Weighted clusters for the spin-1/2 J–Q model on the maple-leaf lattice with centred hexagons, J = (1, 0.4, 0.6, 1), Q = 5

Spins 1/2 sit on the infinite maple-leaf lattice with centred hexagons. Its 2D cell has seven sites (A1 to A6, B), and A5(0,−1) is A5 shifted by (0,−1) cells. Each cell's 21 bonds form four symmetry classes:
class 1, J₁ = 1: A1–A3, A1–A4, A2–A5(0,−1), A2–A6(0,−1), A3–A4, A5–A6 (making triangles)
class 2, J₂ = 0.4: A1–A2, A3–A6, A4–A5(1,0) (making dimers)
class 3, J₃ = 0.6: A1–A5(1,0), A1–A6(0,−1), A2–A3, A2–A4(−1,−1), A3–A5, A4–A6 (making hexagons)
class 4, J₄ = 1: A1–B(1,0), A2–B, A3–B, A4–B(1,1), A5–B, A6–B(1,1) (spokes, making six-arm stars)
H = Σ J Sᵢ·Sⱼ − Q Σ R counts each bond once, with Q = 5 and ħ = 1. Each cell has a term R on the rings A1–A5(1,0)–A3(1,0)–B(1,0), A1–A5(1,0)–B(1,0)–A6(0,−1), A1–A6(0,−1)–A4(0,−1)–B(1,0), A2–A3–A5–B, A2–A3–B–A4(−1,−1) and A2–A4(−1,−1)–A6(−1,−1)–B. On a ring 1–2–3–4, R = Π₁₂Π₃₄ + Π₁₄Π₂₃, with the singlet projector Πᵢⱼ = 1/4 − Sᵢ·Sⱼ. Bound the ground-state energy per site, e.

Bounds are rounded outwards (lower ones down, upper ones up). Gaps and percentages come from the printed numbers.

Let c₁, c₂, c₃, c₄ be the means of ⟨S·S⟩ over each class and r that of ⟨R⟩ over the rings. Then e = (6/7)c₁ + (6/35)c₂ + (18/35)c₃ + (6/7)c₄ − (30/7)r. One bond has S·S = −3/4, 1/4 at total spin 0, 1, with levels −0.75, 0.25 in classes 1 and 4; −0.3, 0.1 in class 2; −0.45, 0.15 in class 3. R lies between 0 and 3/2. Term by term, e ≥ −(12/7) × 0.75 − (3/7) × 0.3 − (6/7) × 0.45 − (6/7) × 7.5 > −8.2286.

Any state bounds e from above. These repeat a unit along the given cell vectors, perhaps with commuting or disjoint gates on top, so that interval arithmetic can evaluate them on the infinite lattice.
optimized unit | repeated by | e ≤
28 unentangled spins | (2,0) (0,2) | −1.6403
two 14-site clusters | (2,4) (1,0) | −3.6785
one 14-site cluster joined by two 4-site and two 3-site gates | (1,2) (1,0) | −3.6787

For Anderson's cluster bound, spread one cell's total couplings, 6 for c₁, 1.2 for c₂, 3.6 for c₃, 6 for c₄ and −30 for r, over the matching terms in a cluster, to make an operator W. Averaged over its symmetry copies, ⟨W⟩ = 7e in the ground state, so e ≥ λ/7 for its lowest eigenvalue λ. The weights can be tuned, and other terms added with weights that cancel over equivalent places, since neither changes that average. These are five of 46 clusters tried with tuned weights, each the best trade-off of bound and simplicity in its size range, except V, picked as a weaker contrast:
I, a triangle with four of its nine neighbours: A1, A6(0,−1), B(1,0), A4(0,−1), A5(1,0), A2, A2(1,0)
II, a triangle with six of its nine neighbours: A1, A6(0,−1), B(1,0), A4(0,−1), A5(1,0), A2(1,0), A3(1,0), A2, A3
III, A1 with its six neighbours and four further sites: A1, A5(1,0), B(1,0), A4, A6(0,−1), A2, A3, A3(1,0), A4(0,−1), A2(1,0), A2(1,1)
IV, A1 with its six neighbours and six further sites: A1, A5(1,0), B(1,0), A4, A6(0,−1), A2, A3, A3(1,0), A4(0,−1), A2(1,0), A5(0,−1), A3(0,−1), A2(1,1)
V, B with its six neighbours and six further sites: B, A2, A3, A5, A1(−1,0), A4(−1,−1), A6(−1,−1), A1, A6, A2(−1,0), A4(−1,0), A5(0,−1), A3(−1,−1)

The table has certified lower bounds on e, with the number of free weights in brackets. The gap is from a row's best bound to the best trial state's energy, relative to 3.1430, that state's depth below the infinite-temperature energy −15/28.
cluster | sites | bonds by class | equal weights | tuned weights | added pair terms | added four-site terms | gap | seconds
I | 7 | 1+1+4+5 | −4.4273 | −3.8426 (9) | −3.8426 (13) | −3.8421 (39) | 5.2% | 0.1
II | 9 | 2+1+7+6 | −3.8004 | −3.7531 (17) | −3.7515 (24) | −3.7454 (110) | 2.1% | 2
III | 11 | 5+2+8+6 | −3.8227 | −3.7344 (22) | −3.7309 (42) | not run | 1.7% | 2
IV | 13 | 8+3+9+6 | −3.8287 | −3.7260 (27) | −3.7235 (61) | not run | 1.4% | 18
V | 13 | 6+6+6+6 | −3.7581 | none free | none free | none free | 2.5% | 0.5
On IV, tuned weights close 68% of the gap from −3.8287 and added pair terms 1.7%. The 11 sites of III beat the 13 of V by 0.0272.

Number the sites of V from 1 to 13. Equal weights put 1 for c₁ on 2–12, 3–8, 4–9, 5–11, 6–13, 7–10; 0.2 for c₂ on 2–8, 3–9, 4–11, 5–10, 6–12, 7–13; 0.6 for c₃ on 2–3, 2–6, 3–4, 4–5, 5–7, 6–7; 1 for c₄ on 1–2, 1–3, 1–4, 1–5, 1–6, 1–7; −5 for r on 2–3–1–6, 2–3–4–1, 2–6–7–1, 5–4–1–7, 5–4–3–1, 5–7–6–1. For total Sᶻ = 1/2, 3/2, 5/2, 7/2, 9/2, W's lowest levels are −26.3067, −26.3067, −26.3067, −25.3327, −13.2411, and no other sector goes below the least of them. Interval Cholesky factorization proves W ≥ −26.3067, so e ≥ −3.7581.

The best lower bound is the table's entry for IV with added pair terms, whose certificate isn't printed. So −3.7235 ≤ e ≤ −3.6787, which is 2.0384 to 2.0832 below the unentangled state's −1.6403. Diagonalizing 14 sites with periods (1,2) (1,0) gives an uncertified −3.6801.
uncertified mean | optimum of cluster IV | best trial state | difference × coefficient in e
c₁ | −0.0680 | −0.0105 | 0.0493
c₂ | −0.0302 | −0.0055 | 0.0042
c₃ | −0.3284 | −0.3296 | −0.0006
c₄ | −0.1667 | −0.1666 | 0.0001
r | 0.7812 | 0.7832 | −0.0086
The last column adds up to 0.0444, which differs from cluster IV's gap of 0.0448 owing to rounding.

Retuning cluster IV, without added terms, at other values of Q gives these bounds, beside some of its uncertified means:
Q | e ≥ | r
2 | −1.7262 | 0.77
3 | −2.3898 | 0.78
4 | −3.0571 | 0.78
6 | −4.3957 | 0.78
7 | −5.0661 | 0.78
9 | −6.4077 | 0.78
Used as a trial state at another Q, the original ground state has energy e + (−(6/7)r)(Q − 5), which can't be below that row's bound. Since e ≤ −3.6787, Q = 9 gives r ≤ (−6.4077 + 3.6787)/(−24/7) ≤ 0.796 and Q = 2 gives r ≥ (−1.7262 + 3.6787)/(18/7) ≥ 0.759.